Building Bazley's bound for ¹Σ⁺, ³Σ⁺ and ³Π in BeLiHe⁷⁺ (line, R = 0.8 bohr)

Two electrons move in the continuum around fixed nuclei: Li, Be and He lie on a line in that order, with spacing R, where R = 0.8. In atomic units Ĥ = h₁ + h₂ + 1/r₁₂, with h = −∇²/2 − 3/r_Li − 4/r_Be − 2/r_He. Energies omit the nuclear repulsion, 8/0.8 + 12/0.8 + 6/1.6 = 28.75. The point group is C∞v, of whose rotations about the z axis only multiples of 45° are used to sort the states. In each of the sectors ¹Σ⁺ (totally symmetric), ³Σ⁺ and ³Π (transforming like x), the levels are E₀ ≤ E₁ ≤ …, with each multiplet counted once. Which configurations carry the lower bound on E₀?

Bounds are rounded outwards (lower ones down, upper ones up). Gaps and percentages come from the printed numbers.

The states of h below −1.96 are counted by the eigenvalues above 1 of its Birman–Schwinger kernel. Expanding that in 1950 Sturmians, with a bound on the rest, shows that eigenvalue number 31 is at most 0.977, so there are only 30: 10×σ + 6×π + 3×δ + φ. Gaussian orbitals |i⟩ approximate those, and 5×σ + 3×π + δ more, marked °, allow for correlation. Bounds on their residuals prove h ≥ Σ eᵢ|i⟩⟨i| − 1.96(1 − P), where P projects on all 43. These are the main ones used below, with their radius about the centre of charge, their mean inverse distance from each kind of centre (which shows where they sit) and their e:

orbital | √⟨r²⟩ | ⟨1/r_Li⟩ | ⟨1/r_Be⟩ | ⟨1/r_He⟩ | e
1σ | 0.447 | 1.44 | 3.88 | 1.21 | −14.386
2σ | 0.813 | 2.91 | 1.56 | 0.96 | −9.931
3σ | 1.03 | 0.96 | 1.57 | 2.26 | −7.334
1π | 0.936 | 1.06 | 1.38 | 0.91 | −6.545
4σ | 1.3 | 1.01 | 1.03 | 0.87 | −4.996
2π | 1.4 | 0.92 | 0.89 | 0.87 | −4.369
5σ | 1.7 | 1.02 | 0.85 | 0.62 | −4.169
3π | 1.9 | 0.62 | 0.75 | 0.59 | −3.416
6σ | 2.1 | 0.54 | 0.78 | 0.81 | −3.410
9σ | 2.9 | 0.55 | 0.49 | 0.39 | −2.354
6π | 3.3 | 0.39 | 0.46 | 0.38 | −2.066
10σ | 3.5 | 0.35 | 0.47 | 0.46 | −2.029
11σ° | 1.3 | 2.23 | 1.47 | 1.89 | −1.462
13σ° | 1.6 | 1.68 | 1.43 | 0.90 | −0.545
9π° | 1.6 | 0.97 | 2.00 | 0.89 | −0.230
14σ° | 1.6 | 1.05 | 3.40 | 1.35 | 0.084

Without repulsion a configuration has its bare energy, the sum of its e. A state with an electron outside P is only known to lie above −14.386 − 1.96 = −16.346, a ceiling on every bound from these orbitals. Bazley's projection restores part of the repulsion: by Cauchy–Schwarz, 1/r₁₂ is at least the operator that is (Q r₁₂ Q)⁻¹ on a set Q of configurations and 0 elsewhere, so that replacement lowers every level. A bound is set either by an eigenvalue of the matrix inside Q or by something left outside. Q starts from the lowest configuration. Each later step adds the lowest one outside if that holds the bound down, and otherwise the one that gains most at that step. The first few give a certificate: with their bare energies D on a diagonal and a rounded matrix M ≥ Q r₁₂ Q, completing squares in D + M⁻¹ − x leaves as many negative ones as there are eigenvalues below x. That is done with the exact M⁻¹ and shown rounded, without terms under 0.0005, and rounding M and x can leave it a little below the table's row for the same configurations. The conclusions use each table's last row, and not these short certificates.

¹Σ⁺ has 15·16/2 (σ⊗σ) + 9·10/2 (π⊗π) + 4·5/2 (δ⊗δ) + 1·2/2 (φ⊗φ) = 176 configurations. From above, 256 correlated Gaussians give −26.5057, which leaves 2.2663 to recover from bare (1σ)².

added to Q | its bare energy | bound set by | E₀ ≥ | recovered
(1σ)² | −14.386 − 14.386 = −28.772 | Q's matrix | −27.002 | 78.1%
1σ 3σ | −14.386 − 7.334 = −21.720 | Q's matrix | −26.928 | 81.4%
1σ 2σ | −14.386 − 9.931 = −24.317 | Q's matrix | −26.904 | 82.4%
1σ 14σ° | −14.386 + 0.084 = −14.302 | Q's matrix | −26.886 | 83.2%
1σ 6σ | −14.386 − 3.410 = −17.796 | Q's matrix | −26.867 | 84.1%
1σ 10σ | −14.386 − 2.029 = −16.415 | Q's matrix | −26.848 | 84.9%
1σ 4σ | −14.386 − 4.996 = −19.382 | Q's matrix | −26.829 | 85.7%
all 176 |  | Q's matrix | −26.665 | 93.0%

For the first three, with x = −26.909:

rows of M | rows of M⁻¹, to four decimals | diagonal of D + M⁻¹ − x
0.566  −0.163  −0.093 | 1.8910  0.3056  0.2202 | 0.0280
−0.163  1.000  0.012 | 0.3056  1.0496  0.0202 | 6.2386
−0.093  0.012  0.782 | 0.2202  0.0202  1.3046 | 3.8966

The quadratic form is about 6.239(v₂ + 0.049v₁ + 0.003v₃)² + 3.897(v₃ + 0.056v₁)² + 0.0007v₁². Outside Q nothing is below (2σ)² at −19.862, so E₀ ≥ −26.909, against the table's −26.904.

³Σ⁺ has 15·14/2 (σ⊗σ) + 9·8/2 (π⊗π) + 4·3/2 (δ⊗δ) = 147 configurations. From above, 256 correlated Gaussians give −23.1459, which leaves 1.1711 to recover from bare 1σ 2σ.

added to Q | its bare energy | bound set by | E₀ ≥ | recovered
1σ 2σ | −14.386 − 9.931 = −24.317 | Q's matrix | −23.282 | 88.4%
2σ 3σ | −9.931 − 7.334 = −17.265 | Q's matrix | −23.254 | 90.8%
1σ 5σ | −14.386 − 4.169 = −18.555 | Q's matrix | −23.239 | 92.1%
1σ 13σ° | −14.386 − 0.545 = −14.931 | Q's matrix | −23.233 | 92.6%
1σ 9σ | −14.386 − 2.354 = −16.740 | Q's matrix | −23.224 | 93.3%
2σ 11σ° | −9.931 − 1.462 = −11.393 | Q's matrix | −23.221 | 93.6%
2σ 6σ | −9.931 − 3.410 = −13.341 | Q's matrix | −23.218 | 93.8%
all 147 |  | Q's matrix | −23.171 | 97.9%

For the first three, with x = −23.24:

rows of M | rows of M⁻¹, to four decimals | diagonal of D + M⁻¹ − x
0.967  −0.209  −0.164 | 1.0828  0.1441  0.1036 | 0.0058
−0.209  1.530  0.056 | 0.1441  0.6736  −0.0086 | 6.6486
−0.164  0.056  1.636 | 0.1036  −0.0086  0.6219 | 5.3069

The quadratic form is about 6.649(v₂ + 0.022v₁ − 0.001v₃)² + 5.307(v₃ + 0.020v₁)² + 0.0007v₁². Outside Q nothing is below 1σ 3σ at −21.720, so E₀ ≥ −23.24, against the table's −23.239.

³Π has 15·9 (σ⊗π) + 9·4 (π⊗δ) + 4·1 (δ⊗φ) = 175 configurations. From above, 256 correlated Gaussians give −19.7997, which leaves 1.1313 to recover from bare 1σ 1π.

added to Q | its bare energy | bound set by | E₀ ≥ | recovered
1σ 1π | −14.386 − 6.545 = −20.931 | Q's matrix | −19.940 | 87.6%
1σ 3π | −14.386 − 3.416 = −17.802 | Q's matrix | −19.912 | 90.1%
1σ 9π° | −14.386 − 0.230 = −14.616 | Q's matrix | −19.902 | 91.0%
1σ 6π | −14.386 − 2.066 = −16.452 | Q's matrix | −19.886 | 92.4%
3σ 1π | −7.334 − 6.545 = −13.879 | Q's matrix | −19.877 | 93.2%
1π 4σ | −6.545 − 4.996 = −11.541 | Q's matrix | −19.871 | 93.7%
2σ 2π | −9.931 − 4.369 = −14.300 | Q's matrix | −19.867 | 94.1%
all 175 |  | Q's matrix | −19.819 | 98.3%

For the first three, with x = −19.903:

rows of M | rows of M⁻¹, to four decimals | diagonal of D + M⁻¹ − x
1.009  −0.253  −0.090 | 1.0397  0.1557  0.1075 | 0.0117
−0.253  1.874  −0.267 | 0.1557  0.5736  0.1330 | 2.6746
−0.090  −0.267  1.257 | 0.1075  0.1330  0.8315 | 6.1185

The quadratic form is about 6.118(v₃ + 0.018v₁ + 0.022v₂)² + 2.672(v₂ + 0.057v₁)² + 0.0010v₁². Outside Q nothing is below 1σ 2π at −18.755, so E₀ ≥ −19.903, against the table's −19.902.

Taking out of the full Q every configuration with an orbital of one symmetry lowers the bounds by:

orbitals | ¹Σ⁺ | ³Σ⁺ | ³Π
σ | 2.107 (to bare (1σ)²) | 1.146 (to bare 1σ 2σ) | 1.112 (to bare 1σ 1π)
π | 0.057 | 0.009 | 1.112 (to bare 1σ 1π)
δ | 0.002 | under 0.001 | 0.013
φ | under 0.001 | unused | under 0.001

The full bounds took 42 s. In the vector that attains each (uncertified), the slack comes from the projected repulsion and from replacing h by e. Those two parts reach from the unrounded bound up to that vector's own true energy, and so need not add up to the gap to the Gaussians' upper bound. That gap is also given relative to the ionization energy (the ion's ground energy, from a separate trial function, less this level's upper bound: −14.382 + 26.505 = 12.123 for ¹Σ⁺, −14.382 + 23.145 = 8.763 for ³Σ⁺, −14.382 + 19.799 = 5.417 for ³Π).

sector | leading weights | true − projected repulsion | ⟨h₁ + h₂⟩ − bare | gap
¹Σ⁺ | (1σ)² 0.987, 1σ 2σ 0.0050, 1σ 3σ 0.0048 | 2.1777 − 2.0137 = 0.1640 | 0.0108 | 0.1593 (1.3%)
³Σ⁺ | 1σ 2σ 0.997, 2σ 3σ 0.00088, 1σ 5σ 0.00086 | 1.1409 − 1.1276 = 0.0133 | 0.0129 | 0.0251 (0.29%)
³Π | 1σ 1π 0.991, 1σ 3π 0.0060, 1σ 9π° 0.00070 | 1.0921 − 1.0776 = 0.0145 | 0.0070 | 0.0193 (0.36%)